Density-matrix conditions for a six-site cluster with nine bonds in the Hubbard model

The six sites have one orbital each, and the nine bonds are 1–2–3–4–5–6, 1–4, 1–6, 3–5 and 3–6. The Hamiltonian is H = −t Σ hᵢⱼ + U Σ nᵢ↑nᵢ↓, where hᵢⱼ = Σσ (c†ᵢσ cⱼσ + h.c.) hops along a bond. Here t = −1 and U = 4, so energies are in units of |t|.

We bound E₀, the lowest energy of this finite lattice model with five electrons and any spin, by minimizing ⟨H⟩ under conditions that every two-electron density matrix obeys. The dual solutions are verified in interval arithmetic.

Bounds are rounded outwards (lower ones down, upper ones up). Gaps, gains and their percentages come from the printed numbers.

The one-electron levels are −2.509, −1.286, 0 (twice), 0.702 and 3.092, so five free electrons leave an open shell, with one in the two orbitals at 0. The best determinant found gives E₀ ≤ −4.231 and a Lanczos vector of spin 1/2 over 300 determinants gives E₀ ≤ −4.938, a correlation energy of 0.707.

Averaged over spin rotations and the symmetry (4↔6), the one- and two-electron density matrices have 237 distinct entries, which fix ⟨H⟩ and are tied by ⟨Σnᵢ⟩ = 5 and ⟨c†c(Σnᵢ − 5)⟩ = 0. Condition D asks for ⟨A†A⟩ ≥ 0 for every combination A of products cc, which gives blocks of 21 singlet and 15 triplet pairs. Alone, it lets all 10 electron pairs take the ground state of two electrons with the one-body terms divided by 4. That energy is at least −1.0553 for a singlet and −0.9486 for a triplet, so E₀ ≥ 10×(−1.0553) = −10.5530. This puts 4.38 electrons in one orbital.

Q does the same for c†c†, and G for c†c less a constant, with 36 charge and 36 spin operators. T1 and T2 ask for ⟨A†A + AA†⟩ ≥ 0 with A made of ccc or of c†cc, in which three-electron terms cancel; T2 has 216 spin-½ and 90 spin-3/2 operators. Symmetry splits the blocks further.

conditions | largest block | seconds | E₀ ≥ | gap/correlation energy
DQ | 16 | 0.07 | −5.974 | 147%
DG | 26 | 0.1 | −5.380 | 63%
DQG | 26 | 0.1 | −5.338 | 57%
DQG + T1 | 45 | 0.2 | −5.145 | 29%
DQG + T2 terms within a bond | 41 | 0.2 | −5.337 | 56%
DQG + T2 terms on any two sites | 68 | 0.2 | −5.277 | 48%
DQG + T1 + T2 | 140 | 1.2 | −5.053 | 16%
DQG at Sᶻ = ½, without the spin average | 51 | 0.6 | −5.191 | 36%

The optima found violate the missing conditions by these lowest eigenvalues, for A with a unit vector of coefficients over distinct products of spin orbitals.

optimum | Q (singlet, triplet) | G (charge, spin) | T1 (spin ½, 3/2) | T2 (spin ½, 3/2)
D | −1.3, −1.3 | −1.2, −6.6 | −1.4, −1.4 | −6.6, −6.6
DQ | imposed | −0.16, −0.27 | −0.11, −0.073 | −0.30, −0.30
DG | −0.025, −0.0014 | imposed | −0.053, −0.042 | −0.078, −0.058
DQG | imposed | imposed | −0.042, −0.045 | −0.068, −0.055
DQG + T1 | imposed | imposed | imposed | −0.020, −0.030

A most violated T2 operator at the DQG optimum has 0.4%, 77.0% and 22.6% of its weight on one, two and three sites. Of the 0.285 that T1 and T2 gain together, T1 alone brings 68% and T2 within bonds 0.4%. Taking one block out of DQG lowers its unrounded bound by 0.419 for D's singlets, 0.230 for G's spin block, 0.047 for G's charge block, 0.042 for Q's singlets and 0.011 for D's triplets, and by under 0.001 for Q's triplets. Some of the uncertified optimal moments compare with the symmetry-averaged trial state's as follows.

moment | DQ | DQG | all five | trial state
⟨n₁⟩ | 0.763 | 0.755 | 0.748 | 0.702
⟨n₂⟩ | 0.806 | 0.805 | 0.787 | 0.755
⟨n₃⟩ | 0.872 | 0.850 | 0.846 | 0.820
⟨n₄⟩ | 0.832 | 0.851 | 0.875 | 0.931
⟨n₅⟩ | 0.894 | 0.887 | 0.869 | 0.859
⟨n₁↑n₁↓⟩ | 0.017 | 0.032 | 0.046 | 0.049
⟨n₂↑n₂↓⟩ | 0.019 | 0.035 | 0.042 | 0.045
⟨n₃↑n₃↓⟩ | 0.035 | 0.054 | 0.067 | 0.071
⟨n₄↑n₄↓⟩ | 0.016 | 0.034 | 0.049 | 0.068
⟨n₅↑n₅↓⟩ | 0.048 | 0.068 | 0.078 | 0.089
⟨h₁₂⟩ | −0.759 | −0.753 | −0.723 | −0.661
⟨h₁₄⟩ | −0.816 | −0.788 | −0.809 | −0.885
⟨h₂₃⟩ | −1.148 | −1.049 | −1.113 | −1.258
⟨h₃₄⟩ | −0.277 | −0.335 | −0.309 | −0.218
⟨h₃₅⟩ | −0.899 | −0.818 | −0.841 | −0.900
⟨S₁·S₂⟩ | −0.181 | −0.130 | −0.099 | −0.043
⟨S₁·S₄⟩ | −0.283 | −0.184 | −0.181 | −0.198
⟨S₂·S₃⟩ | −0.469 | −0.273 | −0.290 | −0.342
⟨S₃·S₄⟩ | −0.023 | −0.075 | −0.034 | −0.014
natural occupation 2 | 1.851 | 1.716 | 1.713 | 1.774
natural occupation 3 | 0.604 | 0.710 | 0.806 | 1.000
natural occupation 4 | 0.425 | 0.468 | 0.396 | 0.212

As U varies, the first three rungs give these lower bounds.

U | best determinant | trial spin | E₀ ≤ | DQ | DG | DQG | last gap/correlation energy
−4 | −12.481 | 1/2 | −13.018 | −41.287 | −14.246 | −14.195 | 219%
1 | −6.613 | 1/2 | −6.681 | −6.848 | −6.730 | −6.720 | 57%
2 | −5.689 | 1/2 | −5.951 | −6.423 | −6.112 | −6.090 | 53%
4 | −4.231 | 1/2 | −4.938 | −5.974 | −5.380 | −5.338 | 57%
8 | −3.347 | 1/2 | −3.947 | −5.613 | −4.824 | −4.759 | 135%
16 | −3.092 | 1/2 | −3.323 | −5.382 | −4.519 | −4.442 | 484%